Spin conditions in density-matrix bounds: HCGe, (7e, 7o)

The model geometry is linear, with these bond lengths in Å: Ge–C 1.77; C–H 1.09. H is the Coulomb Hamiltonian of 7 electrons in the 7 natural orbitals of a ²B₁ CASSCF/cc-pVDZ solution, with 16 inner orbitals (9 a₁, 1 a₂, 3 b₁, 3 b₂) kept full. This finite model is defined by its integrals in double precision, and its lower bounds say nothing about the continuum.

Orbitals (C2v labels; main atomic weights):
1 (a₁): σ(C–H); H 1s 43%, C 2p 33%
2 (a₁): σ on Ge; Ge 4s 71%, Ge 4p 26%
3 (b₂): π(Ge–C); C 2p 58%, Ge 4p 41%
4 (b₁): π(Ge–C); C 2p 73%, Ge 4p 26%
5 (b₂): π*(Ge–C); Ge 4p 58%, C 2p 42%
6 (b₁): π*(Ge–C); Ge 4p 71%, C 2p 25%
7 (a₁): σ*(C–H); H 1s 56%, C 2p 21%

The determinant Φ with occupations |2221000⟩ and unpaired spins up lies at −2113.6636 hartree. E is H's lowest doublet eigenvalue, in millihartree (mEh) from there, and −E will be called the correlation energy. How much does each way of imposing the spin tighten the lower bound, and can the bounds order the doublet and the quartet of this H?

Energy bounds are rounded outwards (lower ones down, upper ones up). The gaps and percentages that follow come from the printed numbers.

⟨H⟩ is linear in the one- and two-electron density matrices (the moments), so its minimum under conditions that every state obeys is a lower bound, here certified in interval arithmetic. The minimizing moments are called the optimum. With annihilators a, occupations n = a†a and their total N, ⟨B†B⟩ ≥ 0 for any linear combination B of monomials aa (D), a†a† (Q) or a†a (G). For aaa (T1) or a†aa (T2), the three-electron terms cancel in ⟨B†B + BB†⟩ ≥ 0. T2′ is ⟨B†B + CC†⟩ ≥ 0, where C is of type a†aa and B adds single annihilators to it.

Full CI (196 ²B₁ functions) gives a state Ψ with the leading weights |2221000⟩ 0.902, |2201200⟩ 0.039, |2210110⟩ 0.017, |2021020⟩ 0.013, |0221002⟩ 0.0070, |2211100⟩ 0.0061 and occupations 1.978, 1.958, 1.888, 0.986, 0.116, 0.053, 0.021. Another doublet lies only about 9.4 mEh higher, so an optimum may resemble a mixture of states more than Ψ. Ψ proves E ≤ −73.507 and is numerically exact, so a lower bound's gap to that is its own slack. The lowest quartet (⁴B₁, led by |2211100⟩ 0.955, |2011120⟩ 0.016) is at most 43.157 and the lowest sextet (⁶A₁, led by |2111110⟩ 0.976, |0111112⟩ 0.0083) is at most 189.4.

With only ⟨X(N − 7)⟩ = 0, for X = 1 or a†a, every spin is admitted. ⟨X(S_z − 1/2)⟩ = 0 admits every S ≥ 1/2. ⟨S²⟩ = 3/4 can also be put on spin-averaged moments. One can also fix ⟨S²⟩ together with any S_z of the doublet. In the top component, S_z = 1/2, which is Ψ's and has 4 ↑ and 3 ↓ electrons, ⟨S₋S₊⟩ = 3/4 − 1/2×3/2 = 0, so ⟨XS₊⟩ = 0 as well.

Lower bounds on E, with gaps over the correlation energy:
imposed | moments | DQG | DQG+T1 | DQG+T1+T2′ | seconds | ⟨S²⟩ at DQG
no spin | 209 | −101.6 (38%) | −83.70 (14%) | −75.186 (2.3%) | 0.1/0.2/1 | 0.74
S², averaged | 209 | −101.6 (38%) | −83.39 (13%) | −74.888 (1.9%) | 0.1/0.2/1.0 | 0.75
S_z = 1/2 alone | 503 | −89.78 (22%) | −77.31 (5.2%) | −73.907 (0.54%) | 0.3/0.7/4.0 | 0.85
S², S_z = 1/2, S₊ | 503 | −89.01 (21%) | −77.12 (4.9%) | −73.837 (0.45%) | 0.3/0.6/4.0 | 0.75

The top component closes 45% of the averaged DQG gap.

With S_z = 1/2 alone, the DQG optimum breaks ⟨XS₊⟩ = 0 for X = a†₄↓a₄↑.
term of XS₊ | Ψ | that optimum
a†₁↑a†₄↓a₄↑a₁↓ | 0.000 | −0.001
a†₂↑a†₄↓a₄↑a₂↓ | 0.000 | 0.001
a†₃↑a†₄↓a₄↑a₃↓ | −0.002 | 0.021
n₄↓ − n₄↑n₄↓ | 0.005 | 0.041
a†₄↓a†₅↑a₅↓a₄↑ | −0.002 | −0.002
a†₄↓a†₆↑a₆↓a₄↑ | 0.000 | −0.009
a†₄↓a†₇↑a₇↓a₄↑ | 0.000 | 0.001
sum | 0.001 (0 before rounding) | 0.052

Even in the top component, the DQG optimum violates T1, for example on orbitals 3 [π(Ge–C)] and 5 [π*(Ge–C)]. For B = a₅↑a₃↓a₃↑ (braces are anticommutators), {B†, B} = n₃↑n₃↓n₅↑ + (1−n₃↑)(1−n₃↓)(1−n₅↑) = 1 − n₃↑ − n₃↓ − n₅↑ + n₃↑n₃↓ + n₃↑n₅↑ + n₃↓n₅↑ has the mean 0.003 in Ψ, but −0.012 in that optimum. Alone, this inequality gives E ≥ −88.87, closing 0.9% of the gap.

There too, the DQG optimum violates T2, for example on orbitals 3, 4 [π(Ge–C)] and 5 [π*(Ge–C)]. For B = a†₄↓a₅↑a₃↑, {B†, B} = n₃↑(1−n₄↓)n₅↑ + (1−n₃↑)n₄↓(1−n₅↑) = n₄↓ − n₃↑n₄↓ + n₃↑n₅↑ − n₄↓n₅↑ has the mean 0.004 in Ψ, but −0.012 in that optimum. Alone, this inequality gives E ≥ −88.93, closing 0.5% of the gap.

With averaged moments, the DQG optimum violates T1, for example on orbitals 3 [π(Ge–C)] and 5 [π*(Ge–C)]. For B = a₅↑a₃↓a₃↑, {B†, B} = n₃↑n₃↓n₅↑ + (1−n₃↑)(1−n₃↓)(1−n₅↑) = 1 − n₃↑ − n₃↓ − n₅↑ + n₃↑n₃↓ + n₃↑n₅↑ + n₃↓n₅↑ has the mean 0.003 in the averaged Ψ, but −0.024 in that optimum.

The quartet is bounded with averaged moments and ⟨S²⟩ = 15/4. With the top component's bounds and the two trial energies, that encloses its height above the doublet.
conditions | quartet ≥ | at least | at most
DQG | −8.1 | −8.1 − (−73.507) = 65.407 | 43.157 − (−89.01) = 132.167
DQG+T1 | 16.3 | 16.3 − (−73.507) = 89.807 | 43.157 − (−77.12) = 120.277
DQG+T1+T2′ | 19.3 | 19.3 − (−73.507) = 92.807 | 43.157 − (−73.837) = 116.994
DQG proves that the doublet is the lower of the two in these orbitals, and the last rung pins the splitting to a width of 24.187, or 21% of the trial energies' difference.